Two-sided bounds on the ionization energies of HAlS

HAlS is linear, in the order H–Al–S along z. It has Al–H = 1.57 Å and Al–S = 2.01 Å. Ĥ is the Coulomb Hamiltonian of 10 electrons (20 more are frozen) in 9 orbitals: 7σ² 8σ² 9σ² 3π⁴ of Hartree–Fock (RHF) in cc-pVDZ, and the 4 virtual combinations closest to the STO-3G space. Its rounded integrals define a finite-basis problem, not the continuum one. Energies are in eV, with totals counted from E(RHF) = −640.049 Eh. The Fock levels are 7σ −23.73 (84% on S), 8σ −15.25 (51% on H), 9σ −11.38 (66% on S), 3π −9.35 (86% on S), 4π 5.07 (85% on Al), 10σ 5.97 (52% on Al) and 11σ 17.65 (64% on Al). Percentages are uncertified weights of orbitals on atoms and, below, of vectors in excitations i → a of the RHF determinant (only the largest are listed).

ψ is the lowest of 1436 ¹A₁ states (in C₂v). Bound the vertical ionization energies I₁ ≤ I₂ ≤ …, counted within each symmetry, to ²B₂ and ²A₁ states of HAlS⁺ in the same orbitals, with trial spaces of up to n + 1 holes and n particles (1h, 2h1p, …) and sharp floors under higher levels. Bounds are rounded outwards. Widths are taken from the printed bounds; other table entries, intermediate steps and diagnostics use unrounded values.

As exceptions, the intervals for I + ε and comparisons between bounds come from the printed numbers. In the tables, the Ritz value θ₁ is an upper bound, and so is rounded up.

A converged Temple bound fixes ψ's energy at −1.4963. Counted from there, Ritz values θ_j are upper bounds on I_j. Let W be the Gram matrix of their residuals, with W₁₁ = σ₁². Let β_m be level m + 1, rounded down after an untimed diagonalization and proved by a Cholesky factorization, so that I_(m+1) ≥ β_m. If θ_m < β_m, the eigenvalues of the m×m matrix θ_j δ_jk − W_jk/√((β_m − θ_j)(β_m − θ_k)) are lower bounds on I₁ to I_m (Lehmann; Temple for m = 1).

²B₂ has 2200 states, beginning with 93% 3π hole, 81% 3π² → 4π, 51% 8σ 3π → 10σ and 84% 3π² → 4π, and β₁ = 16.89, β₂ = 17.45 and β₃ = 17.86. The bare 3π hole has θ = 9.352 + 1.496, and 28% of its variance is from 2h1p terms; its largest part is 11% 3π² → 4π. At 4h3p, θ₁ = 9.157, θ₂ = 16.978, W₁₁ = 0.9448, W₂₂ = 4.222 and |W₁₂| = 0.5054. Temple gives I₁ ≥ 9.157 − 0.9448/(16.89 − 9.157) ≈ 9.03. For m = 2 the diagonal is 9.157 − 0.9448/8.293 = 9.04 and 16.978 − 4.222/0.472 = 8.03, and the coupling 0.5054/√(8.293×0.472) = 0.255, so I₁ ≥ 7.97 and I₂ ≥ 9.10.
space | size | ms | θ₁ | σ₁ | I₁ ≥ (m = 1) | I₁ ≥ (m = 2) | I₁ ≥ (m = 3) | I₂ without β₁
1h | 1 | 5 | 10.85 | 7.15 | 2.38 | – | – | –
2h1p | 26 | 14 | 10.05 | 5.24 | 6.03 | – | – | ≤ 18.79
3h2p | 200 | 16 | 9.26 | 2.38 | 8.51 | – | – | ≤ 17.57
4h3p | 725 | 60 | 9.16 | 0.972 | 9.03 | 7.97 | 8.13 | [9.10, 16.98]
5h4p | 1475 | 390 | 9.144 | 0.378 | 9.125 | 9.126 | 9.127 | [16.63, 16.90]
6h5p | 2000 | 1200 | 9.1421 | 0.0479 | 9.1417 | 9.1418 | 9.1418 | [16.867, 16.897]
At 4h3p, m = 2 is 9.2 times looser than Temple.

²A₁ has 2308 states, beginning with 93% 9σ hole, 82% 8σ hole, 56% 9σ 3π → 4π and 62% 9σ 3π → 4π, and β₁ = 14.16, β₂ = 17.58 and β₃ = 17.88. The bare 9σ hole has θ = 11.384 + 1.496, and 39% of its variance is from 2h1p terms; its largest part is 14% 9σ 3π² → 4π². At 2h1p, Temple gives I₁ ≥ 11.937 − 4.980²/(14.16 − 11.937) ≈ 0.78.
space | size | ms | θ₁ | σ₁ | I₁ ≥ (m = 1) | I₁ ≥ (m = 2) | I₁ ≥ (m = 3) | I₂ without β₁
1h | 3 | 17 | 12.89 | 7.19 | −27.57 | −39.73 | – | [1.89, 16.75]
2h1p | 37 | 18 | 11.94 | 4.98 | 0.78 | −3.45 | – | [7.71, 15.50]
3h2p | 229 | 19 | 11.22 | 2.41 | 9.24 | 10.30 | – | [12.68, 14.31]
4h3p | 767 | 68 | 11.11 | 1.06 | 10.74 | 10.92 | 1.79 | [13.37, 14.23]
5h4p | 1541 | 480 | 11.091 | 0.430 | 11.030 | 11.062 | 11.063 | [14.097, 14.172]
6h5p | 2079 | 1400 | 11.0886 | 0.0854 | 11.0861 | 11.0873 | 11.0874 | [14.1649, 14.1678]
At 5h4p, m = 3 is 2.2 times as tight as Temple. At 4h3p, m = 3 is 25 times looser than Temple.

The best bounds, including those from β, compare with Koopmans' theorem (ε is the Fock level, as rounded) as follows, for the distinct tabulated levels enclosed to within 2 eV:
state | largest part | I | width/I | Koopmans' −ε | I + ε
1 ²B₂ | 93% 3π hole | [9.1418, 9.1421] | 0.0033% | 9.35 | [−0.2082, −0.2079]
1 ²A₁ | 93% 9σ hole | [11.0874, 11.0886] | 0.011% | 11.38 | [−0.2926, −0.2914]
2 ²A₁ | 82% 8σ hole | [14.1649, 14.1678] | 0.020% | 15.25 | [−1.0851, −1.0822]
2 ²B₂ | 81% 3π² → 4π | [16.89, 16.897] | 0.041% | – | –